Choosing operators to bound an observable: 6 electrons in 6 orbitals of dihydroxycarbene with its C–O3–H5 angle at 85°

Dihydroxycarbene (CH₂O₂, SMILES O[C]O, with its heavy atoms numbered from the left), with its C–O3–H5 angle set to 85°. Bond lengths in Å: C–O3 1.29; O3–H5 0.99. We keep 6 electrons in 6 delocalized RHF/def2-SVP orbitals, named by their main parts, and freeze the other 18. Filled in the mean field: 1 = σ(C–O3) + σ(O3–H5), 2 = σ(C–O3) − σ(O3–H5), 3 = p(O3). Empty: 4 = p(C), 5 = σ*(O3–H5), 6 = σ*(C–O3).

Let a_p and b_p remove an up and a down electron from orbital p, and E_pq = a_p†a_q + b_p†b_q. Then H = Σ h_pq E_pq + ½ Σ (pq|rs) (E_pq E_rs − δ_qr E_ps) is defined by these rounded integrals, with h_pq = h_qp and (pq|rs) = (qp|rs) = (rs|pq). Any others are set to zero. That can drop small repulsion integrals, apart from their mean field, which we add to h. With that and the rounding, this H is only a model of the active space. Energies are in millihartree.
h11 = −4700, h22 = −3873, h33 = −3764, h44 = −2273, h55 = −2801, h66 = −2712, h12 = −45, h15 = −422, h16 = 466, h25 = 445, h26 = 299, h34 = 412, h56 = −41
(11|11) = 855, (11|22) = 684, (11|33) = 667, (11|44) = 472, (11|55) = 608, (11|66) = 675, (22|22) = 678, (22|33) = 613, (22|44) = 403, (22|55) = 607, (22|66) = 570, (33|33) = 703, (33|44) = 420, (33|55) = 532, (33|66) = 568, (44|44) = 568, (44|55) = 342, (44|66) = 535, (55|55) = 668, (55|66) = 458, (66|66) = 687
(12|12) = 129, (13|13) = 84, (14|14) = 16, (15|15) = 75, (16|16) = 112, (23|23) = 30, (24|24) = 9, (25|25) = 125, (26|26) = 80, (34|34) = 74, (35|35) = 21, (36|36) = 27, (45|45) = 5, (46|46) = 38, (56|56) = 17
(11|12) = 28, (11|15) = 105, (11|16) = −101, (11|25) = −70, (11|26) = −31, (11|34) = −68, (11|56) = −13, (22|12) = −16, (22|15) = 61, (22|16) = −89, (22|25) = −78, (22|26) = −67, (22|34) = −85, (22|56) = 25, (33|12) = 18, (33|15) = 96, (33|16) = −106, (33|25) = −116, (33|26) = −79, (33|34) = −118, (33|56) = 9, (44|12) = 63, (44|15) = 28, (44|16) = 48, (44|25) = −34, (44|26) = 45, (44|34) = 50, (44|56) = −7, (55|12) = −94, (55|15) = 24, (55|16) = −89, (55|25) = 3, (55|26) = −43, (55|34) = −80, (55|56) = 21, (66|12) = 100, (66|15) = 70, (66|16) = −19, (66|25) = −82, (66|26) = −7, (66|34) = −15
(12|15) = 6, (12|16) = 18, (12|25) = −28, (12|26) = −2, (12|34) = 25, (12|56) = −3, (13|14) = −8, (13|23) = 4, (13|24) = 13, (13|35) = 24, (13|36) = −22, (13|45) = −11, (13|46) = 33, (14|23) = 7, (14|24) = 5, (14|35) = −8, (14|36) = 16, (14|45) = 5, (14|46) = 14, (15|16) = −41, (15|25) = −75, (15|26) = −21, (15|34) = −32, (15|56) = −15, (16|25) = 36, (16|26) = 74, (16|34) = 66, (16|56) = 3, (23|24) = −5, (23|35) = −12, (23|36) = −7, (23|45) = 6, (23|46) = 13, (24|35) = 6, (24|36) = 8, (24|45) = −2, (24|46) = 12, (25|26) = 49, (25|34) = 41, (25|56) = −3, (26|34) = 56, (26|56) = −15, (34|56) = −7, (35|36) = −7, (35|45) = −9, (35|46) = 4, (36|45) = 3, (36|46) = 3

E₀ is the lowest energy of this finite-basis H for 6 electrons with total spin 0. ⟨H⟩ is linear in the moments γ_pq = ⟨E_pq⟩ and Γ(pq|rs) = ⟨E_pq E_rs⟩ − δ_qr γ_ps, the spin-free one- and two-electron reduced density matrices (RDMs). As H is real, we can take the state to be real, with γ_pq = γ_qp and Γ(pq|rs) = Γ(rs|pq) = Γ(qp|sr). Minimizing ⟨H⟩ over all values of the moments that meet a chosen set of necessary conditions is a semidefinite program, and gives a lower bound (the variational 2-RDM method, or bootstrap).

Our operators are the excitations E_pq, the triplet excitations M_pq = √6 b_p†a_q, the singlet pairs S_pq = b_q a_p + b_p a_q, the triplet pairs T_pq = √6 a_q a_p, the hole pairs S† and T†, and c_p = √2 a_p and c†. The square roots only clear fractions. Averaging a state over all directions of its spin leaves γ and Γ unchanged, so we always do so, for trial states too. Then γ and Γ determine the averages of our operators' products. Normal ordering gives
⟨E_pq†E_rs⟩ = δ_pr γ_qs + Γ(qp|rs)
⟨M_pq†M_rs⟩ = 3δ_pr γ_qs − Γ(qp|rs) − 2Γ(qs|rp)
⟨S_pq†S_rs⟩ = Γ(pr|qs) + Γ(ps|qr)
For holes, add 2δ_pq w_rs + 2δ_rs w_pq − δ_ps w_rq − δ_rq w_ps to each Γ(pq|rs), where w = δ − γ.

The N-representability conditions that we impose are:
- Sum rules, two for the number of electrons and one for the total spin: Σ γ_pp = 6, Σ_r Γ(pq|rr) = 5γ_pq and Σ_r Γ(pr|rq) = −γ_pq.
- Box bounds: 0 ≤ γ_pp ≤ 2, 0 ≤ Γ(pp|qq) ≤ 4, and any other γ is within ±1 and Γ within ±2.
- ⟨A†A⟩ ≥ 0 for each single operator A above.
- The square O†O has ⟨O†O⟩ ≥ 0 for every real combination O of the operators in a chosen basis, so that their moment matrix ⟨A†B⟩ is positive semidefinite. It has a block for each type of operator, and the constant 1 counts as type E. Complete blocks give the P (S, T), Q (S†, T†) and G (E, M) conditions.

This H is small enough to diagonalize, so we do that first. To make a trial state, we take the main kets of the exact lowest state, and optimize and round their amplitudes. This trial state, which we don't normalize, gives an upper bound. In its kets, pq creates the singlet pair a_p†b_q† + a_q†b_p†, and pp creates a_p†b_p†.
ψ = 200|11 22 33⟩ − 15|11 33 55⟩ − 11|11 22 44⟩ + 8|11 22 34⟩ − 7|11 33 66⟩ − 7|12 33 55⟩ − 7|22 33 66⟩ − 5|11 26 34⟩ − 5|11 33 56⟩ + 5|12 33 66⟩ − 5|22 33 55⟩ − 4|16 22 34⟩ − 3|11 22 66⟩ − 3|11 25 34⟩ + 3|22 33 56⟩ − 2|11 22 55⟩ + 2|13 22 46⟩ + 2|15 22 34⟩ − 2|16 25 33⟩ + |11 23 45⟩ + |11 23 46⟩ + |11 26 44⟩ − |13 22 45⟩ + |15 26 33⟩ + |16 22 44⟩ + |16 34 55⟩ + |33 55 66⟩
Its energy is U ≈ −15121.179, and its correlation energy, counted from its first ket, is 53. The orbitals hold 1.99, 1.98, 1.98, 0.02, 0.02 and 0.02 electrons, each rounded separately. By the gap we mean U minus the lower bound, and by a gain or loss a rise or fall of the lower bound. We also solve with complete blocks beforehand, and use that bound and E₀ to judge our progress and decide when to stop.

We want to bound X = γ66 in the lowest state with this number and spin. It is the number of electrons in orbital 6, and is 0.016 in ψ. That lowest state has ⟨H⟩ ≤ U, so we add that to the conditions, and find the least and the greatest X that they allow. We start from 36 operators, and add 24 by a greedy search for the energy's bound. That gives this basis:
Complete blocks: S, T
Block E: E11, E12, E15, E16, E21, E25, E26, E33, E34, E43, E44, E51, E52, E61, E62
Block S†: S11†, S12†, S15†, S16†, S22†, S33†, S34†, S55†, S66†

We first find the interval that complete blocks allow, so that we can stop if ours gets nearly as narrow. At each step we look for single operators or groups of up to three that would rule out the solution at either end, and shortlist them by cheap estimates that use ψ. We try each candidate by solving for both ends again, and keep the one that narrows the interval most per operator. Those that we show or work through are picked afterwards: the winner, the best for each end and for the energy, and a sample that favours the better ones. We give each with the lowest eigenvalue that its block would have at each end's solution, and with what it would gain for the energy's own lower bound. The ends are rounded outwards, and their rises and falls follow from the rounded ends. Choices are made before rounding, and ties or very near ties are broken arbitrarily. Gains, losses and computed bounds follow from the rounded gaps, so a very small gain or loss shows as zero. Moments, matrix entries, weights and other diagnostics are each rounded from unrounded values, so they can disagree in the last digits, or show as zero when small. Numbers are computed in floating point unless they are called proved. Proved bounds are also rounded outwards, and the proof rounds U up. By the minimizer we mean the optimal moments, taken near their analytic centre if they aren't unique.

Step 1. Now 0.0003 ≤ X ≤ 0.1102, and the gap is 31.0. We try 18 candidates, and show 9.
The solution with the greatest X has Γ(12|66) = −0.145 (−0.01 in ψ; coefficient 200 in ⟨H⟩, counting every term with this moment), γ11 = 1.98, γ22 = 1.94, γ66 = 0.11, Γ(12|12) = 0.01, Γ(12|21) = −1.92 and Γ(66|66) = 0.06. For O = E12 + 0.9 E66 + 0.7 E21,
⟨O†O⟩ = [γ22 + Γ(12|21)] + 0.81[γ66 + Γ(66|66)] + 0.49[γ11 + Γ(12|21)] + 3.06Γ(12|66) + 1.4Γ(12|12) = 0.02 + 0.14 + 0.03 − 0.44 + 0.01 = −0.24, against 0.024 in ψ.
add | eigenvalue at the least X | at the greatest | rise of the least X | fall of the greatest | gain for the energy
E22 | −0.0042 | −0.25 | 0.0000 | 0.0104 | 1.4
E55 | −0.024 | −0.023 | 0.0002 | 0.0020 | 1.4
E65 | −0.00058 | −0.049 | 0.0000 | 0.0042 | 1.5
E66 | −0.00015 | −0.16 | 0.0000 | 0.0198 | 1.2
M12, M33, M34 | −0.41 | −0.60 | 0.0004 | 0.0095 | 3.1
M12, M34 | −0.41 | −0.32 | 0.0004 | 0.0038 | 2.6
S13†, S23† | −0.0084 | −0.19 | 0.0000 | 0.0052 | 0.1
S25† | −0.24 | −0.21 | 0.0004 | 0.0113 | 3.1
S44† | −0.018 | −0.018 | 0.0001 | 0.0011 | 0.6
We keep E66, which counts the electrons in σ*(C–O3).

Step 2. Now 0.0003 ≤ X ≤ 0.0904, and the gap is 29.77. We try 15 candidates, and show 6.
The solution with the greatest X has Γ(55|66) = 0.088 (0.00 in ψ), Γ(12|66) = −0.055 (−0.01 in ψ; coefficient 200 in ⟨H⟩), γ22 = 1.935 (1.98 in ψ), γ55 = 0.05, γ66 = 0.09, Γ(12|21) = −1.914, Γ(12|55) = 0.031, Γ(55|55) = 0.04 and Γ(66|66) = 0.07. For O = E12 − 0.7 E55 + 0.6 E66,
⟨O†O⟩ = [γ22 + Γ(12|21)] + 0.49[γ55 + Γ(55|55)] + 0.36[γ66 + Γ(66|66)] − 1.4Γ(12|55) + 1.2Γ(12|66) − 0.84Γ(55|66) = 0.021 + 0.044 + 0.058 − 0.043 − 0.066 − 0.074 = −0.060, against 0.0086 in ψ.
add | at the least | at the greatest | rise | fall | energy
E22 | −0.0039 | −0.28 | 0.0000 | 0.0043 | 1.06
E55 | −0.024 | −0.049 | 0.0002 | 0.0084 | 2.33
M13, M24 | −0.19 | −0.13 | 0.0004 | 0.0022 | 2.09
M23, M35, M36 | −0.35 | −0.52 | 0.0002 | 0.0052 | 2.88
S25† | −0.24 | −0.22 | 0.0004 | 0.0037 | 3.07
T13†, T14†, T23† | −0.22 | −0.33 | 0.0006 | 0.0070 | 3.94
We keep E55, which counts the electrons in σ*(O3–H5).

Step 3. Now 0.0005 ≤ X ≤ 0.0820, and the gap is 27.44. We try 14 candidates, and show 8.
The solution with the greatest X has Γ(23|63) = 0.18 (0.00 in ψ; coefficient −14 in ⟨H⟩), γ22 = 1.93, γ33 = 1.92, γ66 = 0.08, Γ(22|66) = 0.06, Γ(26|62) = −0.01 and Γ(33|33) = 1.92. For O = S26† − 0.8 S33†,
⟨O†O⟩ = [2 − γ22 − γ66 + Γ(22|66) + Γ(26|62)] + 0.64[4 − 4γ33 + 2Γ(33|33)] − 3.2Γ(23|63) = 0.04 + 0.10 − 0.58 = −0.44, against 0.031 in ψ.
add | at the least | at the greatest | rise | fall | energy
1 | −0.0011 | −0.043 | 0.0000 | 0.0038 | 0.88
M12, M21, M34 | −0.52 | −0.55 | 0.0009 | 0.0068 | 5.04
M13, M24 | −0.19 | −0.14 | 0.0005 | 0.0021 | 2.13
S25† | −0.25 | −0.21 | 0.0004 | 0.0030 | 2.78
S26† | −0.0072 | −0.30 | 0.0000 | 0.0041 | 1.49
S56† | −0.00045 | −0.035 | 0.0000 | 0.0017 | 0.44
T13†, T14†, T23† | −0.20 | −0.32 | 0.0007 | 0.0066 | 3.79
T14†, T23† | −0.20 | −0.17 | 0.0005 | 0.0027 | 2.46
We keep S26†, which puts a singlet pair into σ(C–O3) − σ(O3–H5) and σ*(C–O3).

Step 4. Now 0.0005 ≤ X ≤ 0.0779, and the gap is 25.95. We try 13 candidates, and show 7.
The solution with the greatest X has Γ(23|53) = 0.15 (0.00 in ψ; coefficient −24 in ⟨H⟩), γ22 = 1.93, γ33 = 1.93, γ55 = 0.03, Γ(22|55) = 0.03, Γ(25|52) = 0.00 and Γ(33|33) = 1.93. For O = S25† − 0.9 S33†,
⟨O†O⟩ = [2 − γ22 − γ55 + Γ(22|55) + Γ(25|52)] + 0.81[4 − 4γ33 + 2Γ(33|33)] − 3.6Γ(23|53) = 0.07 + 0.11 − 0.54 = −0.36, against 0.022 in ψ.
add | at the least | at the greatest | rise | fall | energy
E23, E35 | −0.13 | −0.12 | 0.0004 | 0.0028 | 2.55
E56 | −0.0013 | −0.016 | 0.0001 | 0.0016 | 2.11
M12, M21, M34 | −0.52 | −0.54 | 0.0010 | 0.0066 | 4.98
S25† | −0.25 | −0.24 | 0.0005 | 0.0035 | 2.51
S44† | −0.017 | −0.033 | 0.0001 | 0.0009 | 0.52
S56† | −0.00046 | −0.033 | 0.0000 | 0.0011 | 0.40
T14†, T23† | −0.20 | −0.18 | 0.0006 | 0.0032 | 2.58
We keep S25†, which puts a singlet pair into σ(C–O3) − σ(O3–H5) and σ*(O3–H5).

Step 5. Now 0.0010 ≤ X ≤ 0.0744, and the gap is 23.44. We try 10 candidates, and show 6.
The solution with the greatest X has Γ(56|65) = −0.031 (0.001 in ψ; coefficient 17 in ⟨H⟩), Γ(12|65) = 0.027 (0.006 in ψ; coefficient −6 in ⟨H⟩), γ22 = 1.933 (1.98 in ψ), γ11 = 1.98, γ55 = 0.032, Γ(12|12) = 0.020, Γ(12|21) = −1.913 and Γ(12|56) = −0.018. For O = E65 + 0.6 E12 − 0.5 E21,
⟨O†O⟩ = [γ55 + Γ(56|65)] + 0.36[γ22 + Γ(12|21)] + 0.25[γ11 + Γ(12|21)] + 1.2Γ(12|56) − Γ(12|65) − 0.6Γ(12|12) = 0.001 + 0.007 + 0.017 − 0.022 − 0.027 − 0.012 = −0.036, against 0.018 in ψ.
add | at the least | at the greatest | rise | fall | energy
E65 | −0.00063 | −0.032 | 0.0000 | 0.0031 | 1.35
1 | −0.0023 | −0.030 | 0.0000 | 0.0031 | 0.58
E13, E24 | −0.20 | −0.20 | 0.0007 | 0.0042 | 2.85
E22 | −0.0083 | −0.16 | 0.0000 | 0.0031 | 0.58
M12, M21, M34 | −0.53 | −0.56 | 0.0011 | 0.0072 | 5.06
S56† | −0.00075 | −0.036 | 0.0000 | 0.0014 | 0.37
We keep E65, which moves an electron from σ*(O3–H5) to σ*(C–O3).

Step 6. Now 0.0010 ≤ X ≤ 0.0713, and the gap is 22.09. We try 9 candidates, and show 6.
The solution with the greatest X has Γ(13|42) = −0.20 (0.00 in ψ; coefficient 26 in ⟨H⟩), γ22 = 1.93, γ44 = 0.05, Γ(11|22) = 3.85, Γ(12|21) = −1.91, Γ(12|43) = 0.01, Γ(33|44) = 0.03 and Γ(34|43) = 0.02. For O = M12 − 0.9 M34,
⟨O†O⟩ = [3γ22 − 2Γ(11|22) − Γ(12|21)] + 0.81[3γ44 − 2Γ(33|44) − Γ(34|43)] + 1.8[Γ(12|43) + 2Γ(13|42)] = 0.00 + 0.06 − 0.70 = −0.64, against 0.040 in ψ.
add | at the least | at the greatest | rise | fall | energy
1 | −0.0025 | −0.027 | 0.0000 | 0.0032 | 0.93
E22 | −0.0089 | −0.15 | 0.0000 | 0.0032 | 0.93
M12, M21, M34 | −0.52 | −0.54 | 0.0012 | 0.0065 | 4.54
M12, M34 | −0.37 | −0.37 | 0.0007 | 0.0037 | 2.75
S14†, S23† | −0.20 | −0.18 | 0.0007 | 0.0037 | 2.82
S56† | −0.00074 | −0.035 | 0.0000 | 0.0013 | 0.30
We keep the constant.

Step 7. Now 0.0010 ≤ X ≤ 0.0681, and the gap is 21.16. We try 7 candidates, and show 5.
The solution with the greatest X has Γ(13|42) = −0.22 (0.00 in ψ; coefficient 26 in ⟨H⟩) and Γ(14|32) = −0.21 (0.00 in ψ; coefficient 14 in ⟨H⟩). For A = M34, B = M12 and C = M21,
⟨A†A⟩ = 3γ44 − 2Γ(33|44) − Γ(34|43) = 0.05
⟨A†B⟩ = −Γ(12|43) − 2Γ(13|42) = 0.42, ⟨B†B⟩ = 3γ22 − 2Γ(11|22) − Γ(12|21) = 0.01
⟨A†C⟩ = −Γ(12|34) − 2Γ(14|32) = 0.42, ⟨B†C⟩ = −3Γ(12|12) = −0.06, ⟨C†C⟩ = 3γ11 − 2Γ(11|22) − Γ(12|21) = 0.14
So O = A − 0.8B − 0.7C has ⟨O†O⟩ = −1.2, against 0.05 in ψ.
add | at the least | at the greatest | rise | fall | energy
E13, E24 | −0.20 | −0.21 | 0.0008 | 0.0039 | 2.74
E56 | −0.0022 | −0.0088 | 0.0001 | 0.0008 | 0.67
M12, M21, M34 | −0.52 | −0.57 | 0.0012 | 0.0061 | 4.36
M12, M34 | −0.37 | −0.39 | 0.0008 | 0.0034 | 2.56
S44† | −0.017 | −0.013 | 0.0001 | 0.0007 | 0.55
We keep M12, M21 and M34.

Step 8. Now 0.0022 ≤ X ≤ 0.0620, and the gap is 16.80. We try 23 candidates, and show 6.
The solution with the greatest X has γ22 = 1.94 (1.98 in ψ) and Γ(55|55) = 0.031 (0.017 in ψ). For A = M55 and B = M12,
⟨A†A⟩ = 3γ55 − 3Γ(55|55) = 0
⟨A†B⟩ = −Γ(12|55) − 2Γ(15|52) = 0.022, ⟨B†B⟩ = 3γ22 − 2Γ(11|22) − Γ(12|21) = 0.012
So O = A − 0.8B has ⟨O†O⟩ = −0.028, against 0.019 in ψ.
add | at the least | at the greatest | rise | fall | energy
M11 | −0.21 | −0.14 | 0.0002 | 0.0010 | 0.62
M22 | −0.22 | −0.12 | 0.0002 | 0.0006 | 0.51
M44 | −0.014 | −0.0023 | 0.0001 | 0.0000 | 0.01
M55 | −0.014 | −0.029 | 0.0002 | 0.0016 | 0.78
M66 | −0.0028 | −0.023 | 0.0001 | 0.0011 | 0.96
S13†, S46† | −0.0011 | −0.022 | 0.0001 | 0.0024 | 0.78
We keep M55, which flips the spin in σ*(O3–H5).

Step 9. Now 0.0024 ≤ X ≤ 0.0604, and the gap is 16.02. We try 21 candidates, and show 9.
The solution with the greatest X has Γ(13|41) = −0.019 (−0.07 in ψ; coefficient −16 in ⟨H⟩), Γ(11|34) = 0.18 (0.15 in ψ; coefficient −136 in ⟨H⟩), γ11 = 1.977, γ44 = 0.039, Γ(11|11) = 1.974, Γ(33|44) = 0.03 and Γ(34|43) = 0.02. For O = M11 + 0.9 M34,
⟨O†O⟩ = [3γ11 − 3Γ(11|11)] + 0.81[3γ44 − 2Γ(33|44) − Γ(34|43)] − 1.8[Γ(11|34) + 2Γ(13|41)] = 0.01 + 0.03 − 0.26 = −0.22, against 0.040 in ψ.
add | at the least | at the greatest | rise | fall | energy
E23, E24, E31 | −0.14 | −0.12 | 0.0004 | 0.0021 | 1.33
E56 | −0.0032 | −0.0057 | 0.0001 | 0.0005 | 0.58
M11 | −0.20 | −0.13 | 0.0002 | 0.0008 | 0.60
M16 | −0.0033 | −0.029 | 0.0000 | 0.0003 | 0.04
M56 | −0.0021 | −0.0065 | 0.0000 | 0.0001 | 0.04
M61 | −0.00017 | −0.0085 | 0.0000 | 0.0000 | 0.00
M66 | −0.0028 | −0.021 | 0.0001 | 0.0006 | 1.03
S13†, S14† | −0.11 | −0.077 | 0.0002 | 0.0011 | 0.63
S44† | −0.014 | −0.015 | 0.0002 | 0.0008 | 0.51
We keep M11, which flips the spin in σ(C–O3) + σ(O3–H5).

Step 10. Now 0.0026 ≤ X ≤ 0.0596, and the gap is 15.42. We try 23 candidates, and show 8.
The solution with the least X has Γ(13|24) = −0.093 (0.00 in ψ; coefficient 26 in ⟨H⟩), γ22 = 1.979, γ44 = 0.020, Γ(11|44) = 0.034, Γ(14|23) = 0.088, Γ(14|41) = −0.02, Γ(22|33) = 3.926 and Γ(23|32) = −1.96. For O = M14 − 0.8 M32,
⟨O†O⟩ = [3γ44 − 2Γ(11|44) − Γ(14|41)] + 0.64[3γ22 − 2Γ(22|33) − Γ(23|32)] + 1.6[2Γ(13|24) + Γ(14|23)] = 0.012 + 0.029 − 0.157 = −0.116, against 0.035 in ψ.
add | at the least | at the greatest | rise | fall | energy
E56 | −0.0026 | −0.0060 | 0.0001 | 0.0006 | 0.62
M14, M32 | −0.071 | −0.041 | 0.0001 | 0.0002 | 0.29
M26 | −0.0028 | −0.00033 | 0.0000 | 0.0000 | 0.00
M66 | −0.0045 | −0.034 | 0.0001 | 0.0025 | 1.55
S13†, S45†, S46† | −0.0068 | −0.029 | 0.0001 | 0.0033 | 1.00
S44† | −0.016 | −0.015 | 0.0002 | 0.0008 | 0.50
S56† | −0.00054 | −0.024 | 0.0000 | 0.0006 | 0.24
T12†, T34† | −0.18 | −0.17 | 0.0002 | 0.0008 | 0.63
We keep M66, which flips the spin in σ*(C–O3).

Step 11. Now 0.0027 ≤ X ≤ 0.0571, and the gap is 13.87. We try 22 candidates, and show 6.
The solution with the greatest X has Γ(12|21) = −1.91 (−1.96 in ψ; coefficient 129 in ⟨H⟩) and γ22 = 1.94 (1.98 in ψ). For A = M11, B = M22 and C = M66,
⟨A†A⟩ = 3γ11 − 3Γ(11|11) = 0.012
⟨A†B⟩ = −Γ(11|22) − 2Γ(12|21) = −0.035, ⟨B†B⟩ = 3γ22 − 3Γ(22|22) = 0.056
⟨A†C⟩ = −Γ(11|66) − 2Γ(16|61) = −0.017, ⟨B†C⟩ = −Γ(22|66) − 2Γ(26|62) = −0.009, ⟨C†C⟩ = 3γ66 − 3Γ(66|66) = 0.05
So O = A + 0.6B + 0.3C has ⟨O†O⟩ = −0.019, against 0.014 in ψ.
add | at the least | at the greatest | rise | fall | energy
E24, E31 | −0.095 | −0.090 | 0.0003 | 0.0010 | 0.71
M22 | −0.016 | −0.017 | 0.0003 | 0.0024 | 1.41
M44 | −0.015 | −0.010 | 0.0001 | 0.0006 | 0.31
S44† | −0.015 | −0.012 | 0.0002 | 0.0007 | 0.50
S56† | −0.0012 | −0.020 | 0.0001 | 0.0007 | 0.29
T12†, T34† | −0.20 | −0.18 | 0.0003 | 0.0009 | 0.71
We keep M22, which flips the spin in σ(C–O3) − σ(O3–H5).

Step 12. Now 0.0030 ≤ X ≤ 0.0547, and the gap is 12.46. We try 20 candidates, and show 8.
The solution with the greatest X has Γ(66|66) = 0.037 (0.008 in ψ) and Γ(55|66) = 0.030 (0.003 in ψ). For A = M55, B = M66 and C = M44,
⟨A†A⟩ = 3γ55 − 3Γ(55|55) = 0.014
⟨A†B⟩ = −Γ(55|66) − 2Γ(56|65) = −0.017, ⟨B†B⟩ = 3γ66 − 3Γ(66|66) = 0.054
⟨A†C⟩ = −Γ(44|55) − 2Γ(45|54) = −0.019, ⟨B†C⟩ = −Γ(44|66) − 2Γ(46|64) = −0.044, ⟨C†C⟩ = 3γ44 − 3Γ(44|44) = 0.074
So O = A + 0.7B + 0.6C has ⟨O†O⟩ = −0.016, against 0.024 in ψ.
add | at the least | at the greatest | rise | fall | energy
E56 | −0.0025 | −0.0040 | 0.0001 | 0.0005 | 0.36
M16 | −0.0028 | −0.036 | 0.0000 | 0.0007 | 0.05
M43 | −0.024 | −0.0012 | 0.0000 | 0.0001 | 0.06
S44† | −0.017 | −0.015 | 0.0002 | 0.0007 | 0.49
M44 | −0.017 | −0.012 | 0.0001 | 0.0008 | 0.42
M51 | −0.0047 | −0.00020 | 0.0000 | 0.0000 | 0.02
M52 | −0.0022 | −0.000084 | 0.0000 | 0.0000 | 0.01
S56† | −0.0027 | −0.033 | 0.0000 | 0.0008 | 0.28
We keep S44†, which puts a singlet pair into p(C).

Step 13. Now 0.0032 ≤ X ≤ 0.0540, and the gap is 11.97. We try 19 candidates, and show 6.
The solution with the greatest X has Γ(36|63) = −0.05 (−0.01 in ψ; coefficient 27 in ⟨H⟩) and Γ(55|66) = 0.030 (0.003 in ψ). For A = M55, B = M33 and C = M66,
⟨A†A⟩ = 3γ55 − 3Γ(55|55) = 0.014
⟨A†B⟩ = −Γ(33|55) − 2Γ(35|53) = 0.025, ⟨B†B⟩ = 3γ33 − 3Γ(33|33) = 0.043
⟨A†C⟩ = −Γ(55|66) − 2Γ(56|65) = −0.017, ⟨B†C⟩ = −Γ(33|66) − 2Γ(36|63) = 0.028, ⟨C†C⟩ = 3γ66 − 3Γ(66|66) = 0.054
So O = A − 0.7B + 0.6C has ⟨O†O⟩ = −0.024, against 0.027 in ψ.
add | at the least | at the greatest | rise | fall | energy
M15 | −0.013 | −0.0045 | 0.0000 | 0.0004 | 0.09
M16 | −0.0032 | −0.036 | 0.0000 | 0.0008 | 0.05
M33 | −0.020 | −0.028 | 0.0002 | 0.0009 | 0.48
M44 | −0.015 | −0.012 | 0.0002 | 0.0009 | 0.48
M56 | −0.0041 | −0.0017 | 0.0000 | 0.0002 | 0.07
S13†, S45†, S46† | −0.0069 | −0.023 | 0.0001 | 0.0014 | 0.19
We keep M33, which flips the spin in p(O3).

Step 14. Now 0.0034 ≤ X ≤ 0.0531, and the gap is 11.49. We try 19 candidates, and show 9.
The solution with the least X has Γ(13|24) = −0.098 (0.00 in ψ; coefficient 26 in ⟨H⟩), γ22 = 1.978, γ44 = 0.017, Γ(11|44) = 0.028, Γ(14|23) = 0.097, Γ(14|41) = −0.01, Γ(22|33) = 3.933 and Γ(23|32) = −1.96. For O = M14 − 0.9 M32,
⟨O†O⟩ = [3γ44 − 2Γ(11|44) − Γ(14|41)] + 0.81[3γ22 − 2Γ(22|33) − Γ(23|32)] + 1.8[2Γ(13|24) + Γ(14|23)] = 0.005 + 0.023 − 0.178 = −0.150, against 0.043 in ψ.
add | at the least | at the greatest | rise | fall | energy
E24, E31 | −0.093 | −0.081 | 0.0003 | 0.0011 | 0.74
E56 | −0.0031 | −0.0044 | 0.0001 | 0.0004 | 0.36
M14, M32 | −0.080 | −0.059 | 0.0002 | 0.0004 | 0.47
M15 | −0.013 | −0.018 | 0.0001 | 0.0005 | 0.14
M43 | −0.011 | −0.011 | 0.0000 | 0.0004 | 0.19
M56 | −0.0031 | −0.0084 | 0.0000 | 0.0006 | 0.27
M65 | −0.00035 | −0.015 | 0.0000 | 0.0006 | 0.18
S56† | −0.0018 | −0.021 | 0.0000 | 0.0009 | 0.28
T12†, T34† | −0.19 | −0.17 | 0.0003 | 0.0009 | 0.71
We keep S56†, which puts a singlet pair into σ*(O3–H5) and σ*(C–O3).

Step 15. Now 0.0034 ≤ X ≤ 0.0522, and the gap is 11.21. We try 18 candidates, and show 10.
The solution with the least X has Γ(14|23) = 0.10 (0.00 in ψ; coefficient 14 in ⟨H⟩), γ22 = 1.98, γ44 = 0.02, Γ(14|41) = −0.01 and Γ(23|32) = −1.96. For O = E14 − 0.9 E32,
⟨O†O⟩ = [γ44 + Γ(14|41)] + 0.81[γ22 + Γ(23|32)] − 1.8Γ(14|23) = 0.010 + 0.016 − 0.180 = −0.154, against 0.014 in ψ.
add | at the least | at the greatest | rise | fall | energy
E14, E32 | −0.086 | −0.065 | 0.0003 | 0.0009 | 0.64
E24, E31 | −0.092 | −0.080 | 0.0003 | 0.0010 | 0.74
M15 | −0.012 | −0.021 | 0.0001 | 0.0005 | 0.14
M26 | −0.00058 | −0.00072 | 0.0000 | 0.0000 | 0.04
M51 | −0.0010 | −0.00035 | 0.0000 | 0.0000 | 0.02
M61 | −0.00023 | −0.0018 | 0.0000 | 0.0001 | 0.03
M62 | −0.000070 | −0.00035 | 0.0000 | 0.0000 | 0.01
S13†, S35†, S46† | −0.0073 | −0.029 | 0.0001 | 0.0021 | 0.48
S13†, S46† | 0 | −0.017 | 0.0000 | 0.0012 | 0.16
T12†, T34† | −0.19 | −0.16 | 0.0003 | 0.0009 | 0.71
We keep S13†, S35† and S46†.

Step 16. Now 0.0035 ≤ X ≤ 0.0501, and the gap is 10.73. We try 22 candidates, and show 7.
The solution with the greatest X has Γ(11|33) = 3.913 (3.944 in ψ) and Γ(12|33) = −0.017 (0.005 in ψ; coefficient 36 in ⟨H⟩). For A = S13†, B = S23† and C = S46†,
⟨A†A⟩ = 2 − γ11 − γ33 + Γ(11|33) + Γ(13|31) = 0.0170
⟨A†B⟩ = −γ12 + Γ(12|33) + Γ(13|32) = 0.0051, ⟨B†B⟩ = 2 − γ22 − γ33 + Γ(22|33) + Γ(23|32) = 0.028
⟨A†C⟩ = Γ(14|36) + Γ(16|34) = −0.175, ⟨B†C⟩ = Γ(24|36) + Γ(26|34) = −0.168, ⟨C†C⟩ = 2 − γ44 − γ66 + Γ(44|66) + Γ(46|64) = 1.95
So O = A + 0.5B + 0.14C has ⟨O†O⟩ = −0.0052, against 0.014 in ψ.
add | at the least | at the greatest | rise | fall | energy
E14, E32 | −0.086 | −0.061 | 0.0003 | 0.0008 | 0.57
E24, E31 | −0.091 | −0.073 | 0.0003 | 0.0009 | 0.64
E56 | −0.0029 | −0.0036 | 0.0002 | 0.0002 | 0.19
M16 | −0.00024 | −0.019 | 0.0000 | 0.0002 | 0.03
S23† | −0.00071 | −0.0042 | 0.0000 | 0.0003 | 0.01
S45† | −0.0031 | −0.0074 | 0.0001 | 0.0008 | 0.23
T16†, T26† | 0.0026 | −0.010 | 0.0000 | 0.0008 | 0.00
We keep S45†, which puts a singlet pair into p(C) and σ*(O3–H5).

Step 17. Now 0.0036 ≤ X ≤ 0.0493, and the gap is 10.50. We try 21 candidates, and show 6.
The solution with the greatest X has Γ(13|24) = −0.08 (0.00 in ψ; coefficient 26 in ⟨H⟩), γ11 = 1.98, γ44 = 0.03, Γ(13|31) = −1.95 and Γ(24|42) = −0.03. For O = E24 + 0.9 E31,
⟨O†O⟩ = [γ44 + Γ(24|42)] + 0.81[γ11 + Γ(13|31)] + 1.8Γ(13|24) = 0.000 + 0.024 − 0.144 = −0.120, against 0.016 in ψ.
add | at the least | at the greatest | rise | fall | energy
E14, E32 | −0.088 | −0.061 | 0.0003 | 0.0008 | 0.57
E24, E31 | −0.092 | −0.072 | 0.0003 | 0.0009 | 0.59
M43 | −0.0062 | −0.0054 | 0.0000 | 0.0001 | 0.08
M51 | −0.00029 | −0.00036 | 0.0000 | 0.0000 | 0.01
M56 | −0.0011 | −0.0021 | 0.0000 | 0.0001 | 0.04
T12†, T34† | −0.19 | −0.15 | 0.0003 | 0.0008 | 0.60
We keep E24 and E31.

We have added 22 operators. We stop here to keep the program small. A greedy search for the energy's bound, in which we allow larger groups, would have added the constant, E14, E24, E31, E36, E55, E56, E66, M11, M12, M21, M22, M33, M34, M43, M55, M56, M65, M66, S25†, S26† and S44† instead.
basis | least X | greatest X | energy's gap
chosen for X | 0.003 | 0.049 | 9.91
chosen for the energy | 0.004 | 0.050 | 9.25
complete | 0.006 | 0.033 | 3.64

For a proof, we bound H + fX from below with our basis, where 1/|f| is about the multiplier of the energy condition at each end. The certificates, rounded to rational numbers and verified in exact arithmetic, prove that in every state with this number and spin:
⟨H⟩ + 2100X ≥ −15113.0, so ⟨H⟩ ≤ −15121.1 gives X ≥ 0.003.
⟨H⟩ − 530X ≥ −15146.9, so ⟨H⟩ ≤ −15121.1 gives X ≤ 0.049.
So we have proved 0.003 ≤ X ≤ 0.049 in the lowest state of this H with this number and spin. The exact state from our earlier diagonalization has X ≈ 0.016.